The ground-state spin of Mn₆ as a singly bridged pair of triangles

Sites 1, 2, 5, 6 are Mn³⁺ (s = 2); sites 3, 4 are Mn⁴⁺ (s = 3/2). H = Σ J Sᵢ·Sⱼ over 7 bonds (model values, cm⁻¹):
J = 30 on 1–3, 2–3, 4–5, 4–6
J = 20 on 1–2, 5–6
J = 10 on 3–4
Without diagonalizing, which total spin from 0 to 11 has the least energy E(S)? M is the total Sᶻ.

Bounds are rounded outwards (lower ones down, upper ones up) unless marked “about”. Differences and the percentage come from the printed bounds.

Lieb–Mattis fails on the loop 1–2–3–1, with its 3 antiferromagnetic bonds. A best collinear state turns 3, 5, 6 down and frustrates 1–2, 5–6, for an energy −542.5 + 2×160 = −222.5 and |M| = 0.

S(A) sums the spins on the sites A, and a ⊗ b → c gives the sizes of two spins and of their sum. In a coupled state Sᵢ acts as gᵢS(A) (projection theorem), with g = 1 at first. Joining A to B adds the energy K times the product S(A)·S(B), where K = Σ J gᵢgⱼ over the bonds between them:
  S₁ with S₂, 2 ⊗ 2 → 2: product (6 − 6 − 6)/2 = −3, K = 20, energy −60; g scales by 1/2 and 1/2.
  S(1,2) with S₃, 2 ⊗ 3/2 → 1/2: product (0.75 − 6 − 3.75)/2 = −4.5, K = 2×30×(1/2) = 30, energy −135; g scales by (6 − 4.5)/0.75 = 2 and −1.
  S₅ with S₆, 2 ⊗ 2 → 2: product (6 − 6 − 6)/2 = −3, K = 20, energy −60; g scales by 1/2 and 1/2.
  S₄ with S(5,6), 3/2 ⊗ 2 → 1/2: product (0.75 − 3.75 − 6)/2 = −4.5, K = 2×30×(1/2) = 30, energy −135; g scales by (3.75 − 4.5)/0.75 = −1 and 2.
  S(1,2,3) with S(4,5,6), 1/2 ⊗ 1/2 → 0: product (0 − 0.75 − 0.75)/2 = −0.75, K = 10×(−1)×(−1) = 10, energy −7.5.
So min E ≤ −2×60 − 2×135 − 7.5 = −397.5, with S = 0. A matrix-product state certifies E(0) ≤ −402.03. Any sector with a lower bound above that is out.

Split H − 50M into solvable pieces, whose minima add up to a lower bound. M′ is a piece's own M:
  5 S₃·S(1,2) is least at 3/2 ⊗ 4 → 5/2: 5×(−7.5) = −37.5; likewise S₄·S(5,6)
  5 S₃·S(1,2,4) is least at 3/2 ⊗ 11/2 → 4: 5×(−9.75) = −48.75; likewise S₄·S(3,5,6)
  10 S(1,2,3)² − 50M′ is least at spin 3/2: 10×3.75 − 50×(3/2) = −37.5; likewise S(4,5,6)²
Bonds in several pieces get their full J: 20 + 2×5 = 30 on 1–3; 2×5 = 10 on 3–4 (and bonds equivalent by symmetry). The pieces' fields total 50 on every site. Subtract the squares' s(s+1) terms, 315. The sum is −2×37.5 − 2×48.75 − 2×37.5 − 315 = −562.5, so at M = S, E(S) ≥ −562.5 + 50S. That reaches −402.03 at S ≈ 3.21, and excludes S ≥ 4.

A moment bound minimizes ⟨H⟩ requiring only ⟨O†O⟩ ≥ 0 for spin polynomials O of a given degree (at degree 3, scalars and vectors on connected sites), and that S² acts as S(S+1) in the moments used. Optimality adds two facts about a sector's lowest state: ⟨[H, Sᵢ·Sⱼ×Sₖ]⟩ = 0, and ⟨[O, [H, O]]⟩ ≥ 0 for O = Σ c Sᵢ·Sⱼ. Certified bounds on E(S) (costs are for S = 0), with a dash where one wasn't run:
S | multiplets | degree 1 (5 moments, <0.1 s) ≥ | degree 2 (33, <0.1 s) ≥ | + optimality (33, 0.1 s) ≥ | + degree 3 (83, 0.4 s) ≥ | trial ≤
0 | 50 | −446.26 | −402.51 | −402.51 | −402.20 | −402.03
1 | 138 | −438.26 | −396.17 | −396.16 | −395.36 | −395.04
2 | 196 | −422.26 | −382.34 | – | – | –
3 | 216 | −398.26 | −358.53 | – | – | –
The spins not listed are already excluded.

Degree 1 removes S = 3; degree 2 removes S = 1 and 2. E(0) is enclosed to 0.17 cm⁻¹ (0.042% of 402.03). So the ground state has S = 0, as the collinear state suggests. The lowest level of another spin lies between −395.36 + 402.03 = 6.67 and −395.04 + 402.2 = 7.16 cm⁻¹ higher. In H − hM, no higher spin crosses before h = 6.67 cm⁻¹, about 7.1 T at g = 2 (0.9337 cm⁻¹ per tesla).

Uncertified, symmetrized ⟨Sᵢ·Sⱼ⟩ at S = 0 in the last relaxation (trial state in brackets), for one bond of each symmetry class: −3.20 (−3.00) on 1–2, −2.15 (−2.22) on 1–3, −1.58 (−1.60) on 3–4.